Barta and Temple with polynomials for a Coulomb-plus-linear potential in a ball

(a) A particle in the unit ball, with ψ = 0 on the boundary, has H = −∇² + V with V = 2r − 3/r (ħ²/2m = 1). E₀ is its lowest energy. Enclose E₀.
(b) As in (a), with V = 4r − 3/r.

Bounds are rounded outwards (lower ones down, upper ones up), and the second level without V is rounded down. Gaps and percentages come from the rounded numbers as printed.

(a) The ground state has no node, so work among radial states. Here ∇²ψ = ψ″ + 2ψ′/r, with weight r².

If ψ > 0 inside, Barta's inequality gives E₀ ≥ inf U, where U = Hψ/ψ.

For ψ = (1 − r)(1 − r/2) = 1 − 3r/2 + r²/2, Hψ = 3/2 + r/2 − 3r² + r³, and
  (2 − r)(U − 3/2) = 11r/2 − 2r² = r(11/2 − 2r) ≥ 0
so E₀ ≥ 3/2 = 1.5.

For ψ = (1 − r)(1 − 11r/16 + r²/8) = 1 − 27r/16 + 13r²/16 − r³/8, Hψ = 3/(8r) + 3/16 + 17r/16 − 3r² + 13r³/8 − r⁴/4, and
  r(16 − 11r + 2r²)(U − 31/12) = 6 − 97r/3 + 653r²/12 − 163r³/6 + 4r⁴ = (r − 5/12)²[(1 − r)(119/6 − 4r) + 505/36] + 629/5184 + 19r/864 ≥ 0
so E₀ ≥ 31/12 > 2.5833.

Without V the second level of this sector is 4π² > 39. As for hydrogen, −(1/4)∇² − 3/r ≥ −(3/2)²/(1/4) = −9, which leaves 3/4 of the kinetic energy. As
  V + 3/r = 2r ≥ 0
H's second level is E₁ ≥ 117/4 − 9 > 20 = ρ. If E₁ ≥ ρ, then (H − E₀)(H − ρ) ≥ 0, so a state of mean energy η < ρ and variance σ² gives Temple's bounds η − σ²/(ρ − η) ≤ E₀ ≤ η.

For ψ = 1 − 3r/2 + r²/2, (H − 3)ψ = −3/2 + 5r − 9r²/2 + r³. Averaging over the normalized measure, ⟨rⁿ⟩ = 3/(n + 3). Then
  ‖ψ‖² = ⟨1 − 3r + 13r²/4 − 3r³/2 + r⁴/4⟩ = 1 − 9/4 + 39/20 − 3/4 + 3/28 = 2/35
  (ψ, (H − 3)ψ) = ⟨−3/2 + 29r/4 − 51r²/4 + 41r³/4 − 15r⁴/4 + r⁵/2⟩ = −3/2 + 87/16 − 153/20 + 41/8 − 45/28 + 3/16 = −1/140
  ‖(H − 3)ψ‖² = ⟨9/4 − 15r + 77r²/2 − 48r³ + 121r⁴/4 − 9r⁵ + r⁶⟩ = 9/4 − 45/4 + 231/10 − 24 + 363/28 − 27/8 + 1/3 = 19/840
so η = 3 + (−1/140)/(2/35) = 23/8 and σ² = (19/840)/(2/35) − (1/8)² = 73/192. Thus E₀ ≥ 23/8 − (73/192)/(20 − 23/8) = 2345/822 > 2.8527.

So 2.8527 ≤ E₀ ≤ 2.8750, a gap of 0.21% of the kinetic energy (10.7). Numerically (uncertified) E₀ ≈ 2.86155. On the same scale the lower bounds 1.5000, 2.5833 and 2.8527 miss it by 13%, 2.6% and 0.083%, and the upper by 0.13%.

(b) For ψ = (1 − r)(1 − r/2) = 1 − 3r/2 + r²/2, Hψ = 3/2 + 5r/2 − 6r² + 2r³, and
  (2 − r)(U − 3/2) = 19r/2 − 4r² = r(19/2 − 4r) ≥ 0
so E₀ ≥ 3/2 = 1.5.

For ψ = (1 − r)(1 − 4r/5 + r²/5) = 1 − 9r/5 + r² − r³/5, Hψ = 3/(5r) − 3/5 + 17r/5 − 33r²/5 + 4r³ − 4r⁴/5, and
  r(5 − 4r + r²)(U − 10/3) = 3 − 50r/3 + 91r²/3 − 58r³/3 + 4r⁴ = (r − 5/12)²[(1 − r)(12 − 4r) + 860/227] + (4225/8172)(r − 46/65)² ≥ 0
so E₀ ≥ 10/3 > 3.333.

As for hydrogen, −(1/4)∇² − 3/r ≥ −(3/2)²/(1/4) = −9, which leaves 3/4 of the kinetic energy. As
  V + 3/r = 4r ≥ 0
H's second level is E₁ ≥ 117/4 − 9 > 20 = ρ.

For ψ = 1 − 8r/5 + 3r²/5, (H − 4)ψ = 1/(5r) − 14/5 + 43r/5 − 44r²/5 + 12r³/5. Averaging over the normalized measure, ⟨rⁿ⟩ = 3/(n + 3). Then
  ‖ψ‖² = ⟨1 − 16r/5 + 94r²/25 − 48r³/25 + 9r⁴/25⟩ = 1 − 12/5 + 282/125 − 24/25 + 27/175 = 44/875
  (ψ, (H − 4)ψ) = ⟨1/(5r) − 78/25 + 66r/5 − 606r²/25 + 541r³/25 − 228r⁴/25 + 36r⁵/25⟩ = 3/10 − 78/25 + 99/10 − 1818/125 + 541/50 − 684/175 + 27/50 = −11/875
  ‖(H − 4)ψ‖² = ⟨1/(25r²) − 28/(25r) + 282/25 − 1292r/25 + 621r²/5 − 824r³/5 + 2968r⁴/25 − 1056r⁵/25 + 144r⁶/25⟩ = 3/25 − 42/25 + 282/25 − 969/25 + 1863/25 − 412/5 + 1272/25 − 396/25 + 48/25 = 1/25
so η = 4 + (−11/875)/(44/875) = 15/4 and σ² = (1/25)/(44/875) − (1/4)² = 129/176. Thus E₀ ≥ 15/4 − (129/176)/(20 − 15/4) = 2649/715 > 3.704.

So 3.704 ≤ E₀ ≤ 3.750, a gap of 0.43% of the kinetic energy (10.8). Numerically (uncertified) E₀ ≈ 3.7469. On the same scale the lower bounds 1.500, 3.333 and 3.704 miss it by 21%, 3.8% and 0.40%, and the upper by 0.029%.